Handy–Bessis bounds for the potential −0.5r² + 0.25r⁴ (two dimensions, ℓ = 3)

A particle in two dimensions has H = p² + V(r), with V = −0.5r² + 0.25r⁴ and ħ = 2m = 1. Its angular momentum is ℓ = 3. Bound the lowest level of this sector, E₀.

Bounds, including derived ones, are rounded outwards (lower ones down, upper ones up). Widths and widening factors come from the printed numbers.

The reduced radial function u obeys −u″ + Uu = Eu, with U = 8.75r⁻² − 0.5r² + 0.25r⁴, and vanishes at the origin like r^(7/2). The lowest state has no node, so μₜ = ∫rᵗ Gu dr, with G = r^(7/2), are the moments of a positive measure. For a test function Gh, (H − E)Gh = GR with
  R = −h″ − 7r⁻¹h′ + (0.25r⁴ − 0.5r² − E)h.
At E = E₀, ∫GRu dr = 0. Taking h = rᵗ gives
  0.25μₜ₊₄ − 0.5μₜ₊₂ − Eμₜ − t(t + 6)μₜ₋₂ = 0
With μ₀ = 1, in terms of E, μ₁, μ₋₁, μ₂ and μ₃,
  μ₄ = 4E + 2μ₂
  μ₅ = 4Eμ₁ + 28μ₋₁ + 2μ₃
  μ₆ = 64 + 8E + 4μ₂ + 4Eμ₂
  μ₇ = 108μ₁ + 8Eμ₁ + 56μ₋₁ + 4μ₃ + 4Eμ₃

Their Hankel matrix must be positive, also when weighted by r⁻¹. For instance,
  μ₂μ₄ − μ₃² = 4Eμ₂ + 2μ₂² − μ₃² ≥ 0
  μ₃μ₅ − μ₄² = −16E² − 16Eμ₂ + 4Eμ₁μ₃ − 4μ₂² + 2μ₃² + 28μ₃μ₋₁ ≥ 0
Where that fails, some h has R > 0, which the integral above forbids at E₀. At E = 4.6,
  h = r² − 6r + 9.3
  h′ = 2r − 6
  h″ = 2
  R = 0.25r⁶ − 1.5r⁵ + 1.825r⁴ + 3r³ − 9.25r² + 27.6r − 58.78 + 42r⁻¹
R is positive for r > 0, with minimum 0.62 at r ≈ 1.53. As h > 0 too, the local energy E + R/h exceeds E, and E₀ > 4.6 (Barta).
At E = 10,
  h = r⁴ − 9r³ + 25r² − 14r − 20.8
  h′ = 4r³ − 27r² + 50r − 14
  h″ = 12r² − 54r + 50
  R = 0.25r⁸ − 2.25r⁷ + 5.75r⁶ + r⁵ − 27.7r⁴ + 97r³ − 279.6r² + 383r − 192 + 98r⁻¹
R is positive for r > 0, with minimum 0.36 at r ≈ 2.55. Here h changes sign at r ≈ 2.85. Kept only where h < 0, so that hR < 0, the test function is a trial state of energy below E, so E₀ < 10.
The table has the best bounds found as more moments are used, each with an exactly checked h. Diagonalization guides the search for E. The interval's width is relative to the first excitation energy in this sector, E₁ − E₀ ≈ 6.07.

moments up to | matrix size | E₀ | width | seconds
r⁴ | 3 | ≥ −0.3 | — | 0.07
r⁶ | 4 | ≥ 5.1 | — | 0.06
r⁸ | 5 | [5.9, 8.7] | 0.46 | 0.08
r¹⁰ | 6 | [6.28, 6.67] | 0.064 | 0.09
r¹² | 7 | [6.496, 6.58] | 0.014 | 0.1
r¹⁴ | 8 | [6.506, 6.5227] | 0.0028 | 0.1
r¹⁶ | 9 | [6.5181, 6.5219] | 6.3×10⁻⁴ | 0.2
r²⁰ | 11 | [6.518804, 6.51896] | 2.6×10⁻⁵ | 0.2
r²⁴ | 13 | [6.5188281, 6.5188338] | 9.4×10⁻⁷ | 0.3
r²⁸ | 15 | [6.51882926, 6.51882947] | 3.5×10⁻⁸ | 0.4

With moments up to r¹⁰: leaving out the matrix weighted by r⁻¹ widens the interval to [3.6, 11.0], by a factor of 19. Any positive factor may multiply both the measure and the test function, which changes the recursion. With moments up to r¹⁰, and factors scaled to the diagonalized state's size:

factor | E₀ | width
exp(−r) | [6.44, 6.74] | 0.049
exp(−2r) | [6.30, 6.58] | 0.046
exp(−6r) | [6.30, 8.0] | 0.28
exp(−0.2r²) | [6.497, 6.63] | 0.022
exp(−0.6r²) | [6.512, 6.541] | 0.0048
exp(−1.5r²) | [−9.6, 7.4] | 2.8

With the factor exp(−0.6r²),
  R = −h″ + (2.4r − 7r⁻¹)h′ + (0.25r⁴ − 1.94r² + 9.6 − E)h
  0.25μₜ₊₄ − 1.94μₜ₊₂ + [2.4(t + 4) − E]μₜ − t(t + 6)μₜ₋₂ = 0
At E = 6.4,
  h = r⁴ − 9.2r³ + 26r² − 26r + 22.6
  h′ = 4r³ − 27.6r² + 52r − 26
  h″ = 12r² − 55.2r + 52
  R = 0.25r⁸ − 2.3r⁷ + 4.56r⁶ + 11.348r⁵ − 31.99r⁴ − 45.24r³ + 124.156r² + 102.8r − 343.68 + 182r⁻¹
R is positive for r > 0, with minimum 0.15 at r ≈ 2.11. Also h > 0, so E₀ > 6.4.
At E = 6.64,
  h = r⁴ + 20r³ − 64r² − 5r − 122
  h′ = 4r³ + 60r² − 128r − 5
  h″ = 12r² + 120r − 128
  R = 0.25r⁸ + 5r⁷ − 17.94r⁶ − 40.05r⁵ + 106.22r⁴ + 212.9r³ − 299.96r² − 566.8r + 662.88 + 35r⁻¹
R is positive for r > 0, with minimum 0.65 at r ≈ 1.52. Here h changes sign at r ≈ 3.29, so E₀ < 6.64.

moments up to | E₀ with this factor | width | seconds
r⁴ | ≥ 5.8 | — | 0.04
r⁶ | [5.9, 6.95] | 0.17 | 0.07
r⁸ | [6.41, 6.61] | 0.033 | 0.07
r¹⁰ | [6.512, 6.541] | 0.0048 | 0.09
r¹² | [6.5153, 6.51931] | 6.6×10⁻⁴ | 0.1
r¹⁴ | [6.51874, 6.51931] | 9.4×10⁻⁵ | 0.1
r¹⁶ | [6.518780, 6.518854] | 1.2×10⁻⁵ | 0.2
r²⁰ | [6.51882889, 6.5188304] | 2.5×10⁻⁷ | 0.2

Together, these bounds put E₀ in [6.51882926, 6.51882947]. E₀ is concave in the coefficient of r⁴ in V, with slope ⟨r⁴⟩. The same method gives E₀ ≥ 6.3856362 at 0.24 and E₀ ≥ 6.6478102 at 0.26. The chords to E₀ ≤ 6.51882947 at 0.25 put ⟨r⁴⟩ in [12.89, 13.32], and diagonalization gives 13.10.

Perturbation theory about the oscillator 1.44r², whose lowest state is r^(7/2) exp(−0.6r²), multiplies that state by 1 + h₁ + h₂ + …, with
  h₁ = (539r² − 75r⁴)/2880
  h₂ = (142535r² + 249521r⁴ − 68350r⁶ + 5625r⁸)/16588800
Its partial sums, of the terms as rounded, compare with the best bounds on E₀ as follows.

order | energy term | sum | (sum − nearer bound)/(E₁ − E₀)
0 and 1 | 1189/180 ≈ 6.6056 | 6.6056 | 0.014
2 | ≈ −0.1375 | 6.4681 | −0.0084
3 | ≈ 0.1131 | 6.5812 | 0.010
4 | ≈ −0.1600 | 6.4212 | −0.016
5 | ≈ 0.2745 | 6.6957 | 0.029
6 | ≈ −0.5385 | 6.1572 | −0.060

Let E* be the lowest level for ℓ = 4. With test functions r^(9/2) exp(−0.6r²) h,
  R = −h″ + (2.4r − 9r⁻¹)h′ + (0.25r⁴ − 1.94r² + 12 − E)h
  0.25μₜ₊₄ − 1.94μₜ₊₂ + [2.4(t + 5) − E]μₜ − t(t + 8)μₜ₋₂ = 0
  μ₄ = −48 + 4E + 7.76μ₂
  μ₅ = −57.6μ₁ + 4Eμ₁ + 36μ₋₁ + 7.76μ₃
  μ₆ = (−182800 + 19400E − 4364μ₂ + 2500Eμ₂)/625
At E = 8.84,
  h = r⁴ − 8.7r³ + 24r² − 25.4r + 21
  h′ = 4r³ − 26.1r² + 48r − 25.4
  h″ = 12r² − 52.2r + 48
  R = 0.25r⁸ − 2.175r⁷ + 4.06r⁶ + 10.528r⁵ − 28.55r⁴ − 40.856r³ + 102.3r² + 145.876r − 413.64 + 228.6r⁻¹
R is positive for r > 0, with minimum 0.045 at r ≈ 2.17. Also h > 0, so E* > 8.84.
At E = 9.3,
  h = r² − 3.6r + 0.8
  h′ = 2r − 3.6
  h″ = 2
  R = 0.25r⁶ − 0.9r⁵ − 1.74r⁴ + 6.984r³ + 5.948r² − 18.36r − 17.84 + 32.4r⁻¹
R is positive for r > 0, with minimum 0.21 at r ≈ 1.64. Here h changes sign at r ≈ 0.238 and 3.36, so E* < 9.3.
Moments up to r²⁰ put E* in [8.9253986, 8.92539987], and E* − E₀ in [2.40656913, 2.40657061].